Blume–Emery–Griffiths model on the layered tetragonal lattice, with J₁, J₂, K₁ and D

The infinite layered tetragonal lattice consists of the integer points (x, y, z), with metric R² = 2x² + 2y² + 3z². Each site has a spin S = 0 or ±1, and H = Σ J SᵢSⱼ + Σ K Sᵢ²Sⱼ² + Σ D Sᵢ², counting each pair once, with couplings labelled by symmetry class.

class | R² | example | pairs per site
1 | 2 | (0,0,0) to (1,0,0) | 2
2 | 3 | (0,0,0) to (0,0,1) | 1

Bound the ground-state energy per site, E₀, for (J₁, J₂, K₁, D) = (6, 4, 7, 2), (4, −1, 2, 6), (5, −1, 1, 1) and (−3, 2, 1, 1).

With spatial averages Q = ⟨S²⟩, C = ⟨SᵢSⱼ⟩ and X = ⟨Sᵢ²Sⱼ²⟩, the energy per site is E = 2J₁C₁ + J₂C₂ + 2K₁X₁ + DQ. An inequality that holds in every state of a small cluster can be averaged over all the cluster's symmetry images. That makes it a linear constraint on these moments in any configuration, periodic or not. Below, a, b, c, … are the values on a cluster's sites, in order, and brackets give the classes of their pairs. Each step adds a constraint that the last optimum violates, and minimizes E again. The steps were picked from a wider search, with the final certificate known.

For (6, 4, 7, 2), E = 2Q + 12C₁ + 4C₂ + 14X₁. Term by term, E ≥ −16 at the moments (Q, C₁, C₂, X₁) = (0, −1, −1, 0).
On the pair a (0,0,0), b (1,0,0) [in class 1], ab + a²b² ≥ 0 in all 3² states, so L₁ = C₁ + X₁ ≥ 0. It was −1 at the last optimum; now linear programming gives E ≥ −4 at (0, 0, −1, 0).
On (0,0,0), (0,0,1) [in class 2], a² + b² + 2ab ≥ 0 in all 3² states, so L₂ = Q + C₂ ≥ 0. It was −1; now E ≥ −2 at (1, 0, −1, 0).
On the sites of L₁, −a² − b² + a²b² ≥ −1 in all 3² states, so L₃ = 1 − 2Q + X₁ ≥ 0. It was −1; now E ≥ −1 at (1/2, 0, −1/2, 0).
The certificate is E + 1 = 12L₁ + 4L₂ + L₃ + X₁, in which no term is negative. From above, a search of periodic cells suggests S = −1 at (0,0,0); S = +1 at (0,0,1); otherwise S = 0, with periods (1,1,0), (1,−1,0), (0,0,2) (4-site cell). Per cell SᵢSⱼ sums to 0 over 8 and −2 over 4 pairs, which matches the optimum, so E₀ = −1.
Relative to the ordering energy (a uniformly random configuration’s energy minus this one’s), 68/9 + 1 = 77/9, the gap went 175%, 35%, 12%, 0, and dropping one constraint reopens it to 140% (L₁), 35% (L₂) or 12% (L₃). For general couplings the multipliers are 2J₁ on L₁, J₂ on L₂, (J₂ − D)/2 on L₃ and (4K₁ + D − 4J₁ − J₂)/2 on X₁. Varying K₁ alone, the proof holds for K₁ ≥ 13/2. Below 13/2 the structure is beaten by S = −1 where x + y + z ≡ 0 mod 2; otherwise S = +1 (2-site cell), with moments (1, −1, −1, 1).

For (4, −1, 2, 6), E = 6Q + 8C₁ − C₂ + 4X₁. With L₁ to L₃, E ≥ −5 at (0, −1, 1, 1).
On the sites of L₂, the integer N = a−b has ⟨N⟩ = 0 and ⟨N²⟩ = 2Q − 2C₂, so N(N−1) ≥ 0 gives L₄ = Q − C₂ ≥ 0. It was −1; now E ≥ −4 at (0, −1, 0, 1).
On the sites of L₁, a² + b² − 2a²b² ≥ 0 in all 3² states, so L₅ = Q − X₁ ≥ 0. It was −1; now E ≥ 0 at (0, 0, 0, 0).
The certificate is E = 8L₁ + L₄ + 4L₅ + Q. Take S = 0 everywhere. Per cell SᵢSⱼ sums to 0 over 2 and 0 over 1 pairs, which matches the optimum, so E₀ = 0.
Relative to the ordering energy, 52/9, the gap went 87%, 69%, 0, and dropping one constraint reopens it to 138% (L₁), 17% (L₄) or 69% (L₅). As X₁ = −L₅ + Q, and X₁ ≥ 0 always, any configuration within ε of E₀ has 0 ≤ X₁ ≤ ε.

For (5, −1, 1, 1), E = Q + 10C₁ − C₂ + 2X₁. With L₁ to L₅, E ≥ −8 at (1, −1, 1, 1).
The certificate is E + 8 = 2L₁ + L₄ + 8(1 + C₁). Take S = −1 where x + y ≡ 0 mod 2; otherwise S = +1 (2-site cell). Per cell SᵢSⱼ sums to −4 over 4 and 2 over 2 pairs, which matches the optimum, so E₀ = −8.
Relative to the ordering energy, 14/9 + 8 = 86/9, dropping one constraint reopens the gap to 21% (L₁). Dropping just L₄ costs nothing. For general couplings the multipliers are J₂ + 2K₁ + D on L₁, −J₂ on L₄, J₂ + D on L₅ and 2J₁ − J₂ − 2K₁ − D on (1 + C₁). Varying D alone, the proof holds for 1 ≤ D ≤ 9. Above 9 the structure is beaten by S = 0 everywhere, with moments (0, 0, 0, 0).

For (−3, 2, 1, 1), E = Q − 6C₁ + 2C₂ + 2X₁. With L₁ to L₅, E ≥ −13/2 at (1/2, 1, −1/2, 0).
On the sites of L₁, (a−b)(a−b−1) ≥ 0 gives L₆ = Q − C₁ ≥ 0. It was −1/2; now E ≥ −5 at (1, 1, −1, 1).
The certificate is E + 5 = 2L₂ + 2L₃ + 3L₆ + 3(1 − C₁). Take S = −1 where z ≡ 0 mod 2; otherwise S = +1 (2-site cell). Per cell SᵢSⱼ sums to 4 over 4 and −2 over 2 pairs, which matches the optimum, so E₀ = −5.
Relative to the ordering energy, 14/9 + 5 = 59/9, the gap went 23%, 0, and dropping one constraint reopens it to 31% (L₃) or 23% (L₆). Dropping just L₂ costs nothing. The simpler choice of S = +1 everywhere has moments (1, 1, 1, 1), so the certificate's nonzero term is L₂ = 2, and it lies 2·2 = 4 above the lower bound.

The searches whose results were kept took 0.3 s.